Delsarte–Yudin bounds for 22 pure states on ℂP² with the softened repulsion 1/(r² + 0.15)

N = 22 pure states of a system with 3 levels act as classical particles. Unit vectors x and y have the distance r = √(1 − |⟨x,y⟩|²). The energy E sums 1/(r² + 0.15) over all 231 pairs, and E₀ is its minimum.

Bounds are rounded outwards (lower ones down, upper ones up). Gaps come from the printed bounds, and shares of the gap are rounded so that they add up.

With t = |⟨x,y⟩|², a pair has f(t) = 1/(1.15 − t). The zonal polynomials of ℂP² are P₁ = (3t − 1)/2, P₂ = (10t² − 8t + 1)/3, P₃ = (35t³ − 45t² + 15t − 1)/4, P₄ = (126t⁴ − 224t³ + 126t² − 24t + 1)/5, … By the addition theorem, each structure factor S_k = 1 + (1/11) Σ_pairs P_k(t) is a sum of squares. For h = Σ c_k P_k,
E = 242 c₀ − 11 h(1) + Σ_pairs (f − h) + 11 Σ_(k≥1) c_k S_k,
so E₀ ≥ 242 c₀ − 11 h(1) if h ≤ f and c₁, c₂, … ≥ 0.

Where should h touch f? The uniform moments are ⟨t^j⟩ = 1/3, 1/6, 1/10, 1/15, … If S₁ to S_m vanished, a particle's 21 partners would have Σ t^j = 22⟨t^j⟩ − 1 = 19/3, 8/3, 6/5, 7/15, … up to j = m. Rule m, the Gauss or Radau quadrature for these sums, puts w partners at each root t of a polynomial. As f's derivatives are nonnegative, its Hermite interpolant there is an h ≤ f. Each has c_k ≥ 0, and proves E₀ ≥ 11 Σ w f. The last column is the rule's own 1 + Σ w P_(m+1)(t), which no real configuration can make negative. All entries are calculated from the unrounded t and w.
m | polynomial | t (w) | f(t) | lower bound | S_(m+1)
1 | 63t − 19 | 0.302 (21) | 1.179 | 272.2 | −2.5
2 | t(19t − 8) | 0 (5.96), 8/19 (15.04) | 0.8696, 1.372 | 283.97 | −0.68
3 | 65t² − 34t + 2 | 0.068 (8.33), 0.456 (12.67) | 0.9238, 1.440 | 285.322 | 2.0
At m = 4, the rule has a root outside (0, 1). Rule 3 has S₅ = 1.6, S₆ = −0.24, S₇ = 1.4, S₈ = 1.3, S₉ = 1.0.

For an explicit h of degree 3, round the nodes to 0.05, 0.05, 0.45, 0.45 (doubled where h is tangent). Calculated unrounded and shown to 5 decimals, f's divided differences are
order 0: 0.90909, 0.90909, 1.42857, 1.42857
order 1: 0.82645, 1.2987, 2.04082
order 2: 1.18064, 1.85529
order 3: 1.68663
h = 0.90909 + 0.82645(t − 0.05) + 1.18064(t − 0.05)² + 1.68663(t − 0.05)²(t − 0.45)
= 0.86882 + 0.7885t + 0.25299t² + 1.68663t³
= 1.34248 + 1.33524 P₁ + 0.72645 P₂ + 0.19276 P₃.
Here f − h = (t − 0.05)²(t − 0.45)² f⁽⁴⁾(ξ)/24 ≥ 0, h(1) = 3.5969 and E₀ ≥ 285.31.

Rule 3 violates S₆ ≥ 0. Linear programs go further, with h ≤ f proved in interval arithmetic.
degree | k > 3 held at S_k ≈ 0 | nearest shells t (w) with w ≥ 0.01, uncertified | lower bound | next S_k ≤ −0.002 (k ≤ 16) | seconds
6 | 6 | 0 (1.15), 0.083 (7.33), 0.457 (12.52) | 285.345 | – | 0.07

The best of 1000 numerical descents has, numerically, 6 kinds of site (6 + 6 + 3 + 3 + 3 + 1), with t from 0.002 to 0.551. Its verified energy gives 285.345 ≤ E₀ ≤ 285.594. Random positions average 320.84, so the correlation energy (the amount that the upper bound saves) is 35.25. Relative to the correlation energy, the gap is 38% at degree 1, 4.6% at 2, 0.77% at 3 and 0.71% at 6.

Of the remaining gap of 0.249, Σ (f − h) supplies 55.7% (all shares are uncertified, and from unrounded values). Here the trial's pairs are assigned to the relaxed optimum's nearest shell in t:
r | partners, relaxed | partners, trial | share of gap
0.737 | 12.5 | 12.55 | 43.0%
0.957 | 7.33 | 5.45 | 11.8%
1.000 | 1.15 | 3 | 0.9%
The S_k supply 44.3%. Forbidding P_k at degree 6 adds the last column to the relative gap. A 0 means zero within the solvers' tolerance.
k | c_k | relaxed S_k | trial S_k | share of gap | loss
1 | 1.34 | 0 | 1.2×10⁻⁵ | 0.1% | 204%
2 | 0.741 | 0 | 0.00069 | 2.3% | 33%
3 | 0.206 | 0 | 0.020 | 18.0% | 3.6%
4 | 0 | 2.0 | 2.2 | 0% | 0
5 | 0 | 1.5 | 1.0 | 0% | 0
6 | 0.00940 | 0 | 0.57 | 23.9% | 0.066%

No slack term can exceed the gap, so a ground state has every r ≥ 0.46 (by interval bounds on the last f − h; the trial's least is 0.670) and S₁ ≤ 0.249/(11c₁) ≤ 0.017.